Certified correlations of the spin-½ Heisenberg cross-coupled ladder with four-spin exchange

Each cell n ∈ ℤ has spins aₙ and bₙ of length ½ (ħ = 1), and

H = Σₙ [aₙ·aₙ₊₁ + bₙ·bₙ₊₁ + 2 aₙ·bₙ + 1.5 (aₙ·bₙ₊₁ + bₙ·aₙ₊₁) − 2 (aₙ·bₙ₊₁)(bₙ·aₙ₊₁)].

Bound the mean of O = (aₙ·bₙ₊₁)(bₙ·aₙ₊₁), averaged over n, in every ground state, and then other correlations.

Bounds, including those on probabilities, are rounded outwards (lower ones down, upper ones up). Widths and probabilities come from the printed bounds.

The spectrum of O runs from −0.1875 to 0.5625. A matrix-product state of bond dimension χ = 48 has energy at most U = −2.1529 per cell. A ground state of H is a trial state for H + tΣₙO, so if that operator's energy is at least L(t), then t⟨O⟩ ≥ L(t) − U.

For t = 2, that operator is the sum of the translates of

K = 0.75 a₁·a₂ + 0.25 a₂·a₃ + b₁·b₂ + 0.3 a₁·b₁ + 1.7 a₂·b₂ + 1.5 a₁·b₂ + 0.4 b₁·a₂ + 1.1 b₂·a₃.

The sectors of K begin at −1.648 for total spin ½, −1.613 for 3/2 and 1.75 for 5/2. So ⟨O⟩ ≥ (−1.648 + 2.1529)/2 ≥ 0.252.

For t = −2, take

K = 0.5 a₁·a₂ + 0.5 a₂·a₃ + b₁·b₂ − 0.25 a₁·b₁ + 2.25 a₂·b₂ + 1.5 a₁·b₂ − 1.25 b₁·a₂ + 2.75 b₂·a₃ − 4 (a₁·b₂)(b₁·a₂).

The sectors of K begin at −2.8903 for total spin ½, −2.847 for 3/2 and 1.5 for 5/2. So ⟨O⟩ ≤ (−2.891 + 2.1529)/(−2) ≤ 0.370.

Averaged over translations, any state's density matrix on the consecutive sites a₁, b₁, a₂, b₂, a₃, b₃, a₄, b₄, a₅, b₅ (written a₁…b₅) has equal marginals on its first and last eight spins. Minimizing the energy over all such matrices, at round values of t picked with hindsight from the optimization below, gives:

t | L(t) | ⟨O⟩
−2 | −2.732 | ≤ 0.290
−1 | −2.442 | ≤ 0.290
−0.5 | −2.299 | ≤ 0.293
0.5 | −2.017 | ≥ 0.271
1 | −1.879 | ≥ 0.273
2 | −1.611 | ≥ 0.270

With t optimized for each side, and shown rounded, the interval closes as follows. Each row rests on separate certificates, which are not printed. At infinite t, H drops out, which leaves a bound on O alone, such as an end of its spectrum. Widths are fractions of the operator's spectral range.

best cluster tried of each length, by L(0) | L(0) | best t (lower, upper) | ⟨O⟩ | width | time
a₁…b₂ | −3.37501 | 4.0, −∞ | 0.256 to 0.5625 | 41% | 0.03 s
a₁…a₃ | −2.227 | 2.46, −6.8 | 0.258 to 0.337 | 11% | 0.04 s
a₁…b₃ | −2.209 | 2.08, −4.9 | 0.259 to 0.334 | 10% | 0.06 s
a₁…a₄ | −2.209 | 2.5, −4.8 | 0.264 to 0.333 | 9.2% | 0.07 s
a₁…b₄ | −2.209 | 2.5, −4.8 | 0.264 to 0.333 | 9.2% | 0.1 s
a₁…a₅ | −2.1569 | 0.97, −1.19 | 0.274 to 0.289 | 2.0% | 0.2 s
a₁…b₅ | −2.1569 | 0.97, −1.1 | 0.274 to 0.289 | 2.0% | 0.8 s

Without any U, a₁…b₅ allows −0.175 to 0.325; with U = −0.87499 (χ = 1), −0.063 to 0.325; with U = −1.935 (χ = 2), 0.202 to 0.321; with U = −2.1486 (χ = 4), 0.270 to 0.292; with U = −2.1514 (χ = 8), 0.272 to 0.290.

The same method bounds other means. The last two columns, from the density matrix that gives L(0) and from the trial state, are uncertified.

operator | spectral range | proved on a₁…b₅ | width | at L(0) | trial state
aₙ·aₙ₊₁ | 1 | 0.159 to 0.185 | 2.6% | 0.173 | 0.175
aₙ·bₙ | 1 | −0.603 to −0.505 | 9.8% | −0.558 | −0.577
aₙ·bₙ₊₁ | 1 | −0.308 to −0.241 | 6.7% | −0.274 | −0.263
(aₙ·bₙ₊₁)(bₙ·aₙ₊₁) | 0.75 | 0.274 to 0.289 | 2.0% | 0.282 | 0.279
bₙ·aₙ₊₂ | 1 | −0.066 to −0.013 | 5.3% | −0.038 | −0.036
aₙ·aₙ₊₂ | 1 | 0.023 to 0.076 | 5.3% | 0.049 | 0.041
bₙ·aₙ₊₃ | 1 | −0.080 to 0.016 | 9.6% | −0.042 | −0.017
aₙ·aₙ₊₃ | 1 | −0.018 to 0.064 | 8.2% | 0.029 | 0.014
bₙ·aₙ₊₄ | 1 | −0.235 to 0.153 | 39% | −0.038 | −0.005

These averages over n have consequences. The term aₙ·aₙ₊₁ has a positive mean energy, at least 0.159. The spins aₙ and bₙ are entangled for at least some n, as −0.505 < −0.25, the limit for separable states, and form a singlet with mean probability 75.5 to 85.3%. The signs of ⟨bₙ·aₙ₊₃⟩, ⟨aₙ·aₙ₊₃⟩ and ⟨bₙ·aₙ₊₄⟩ stay open.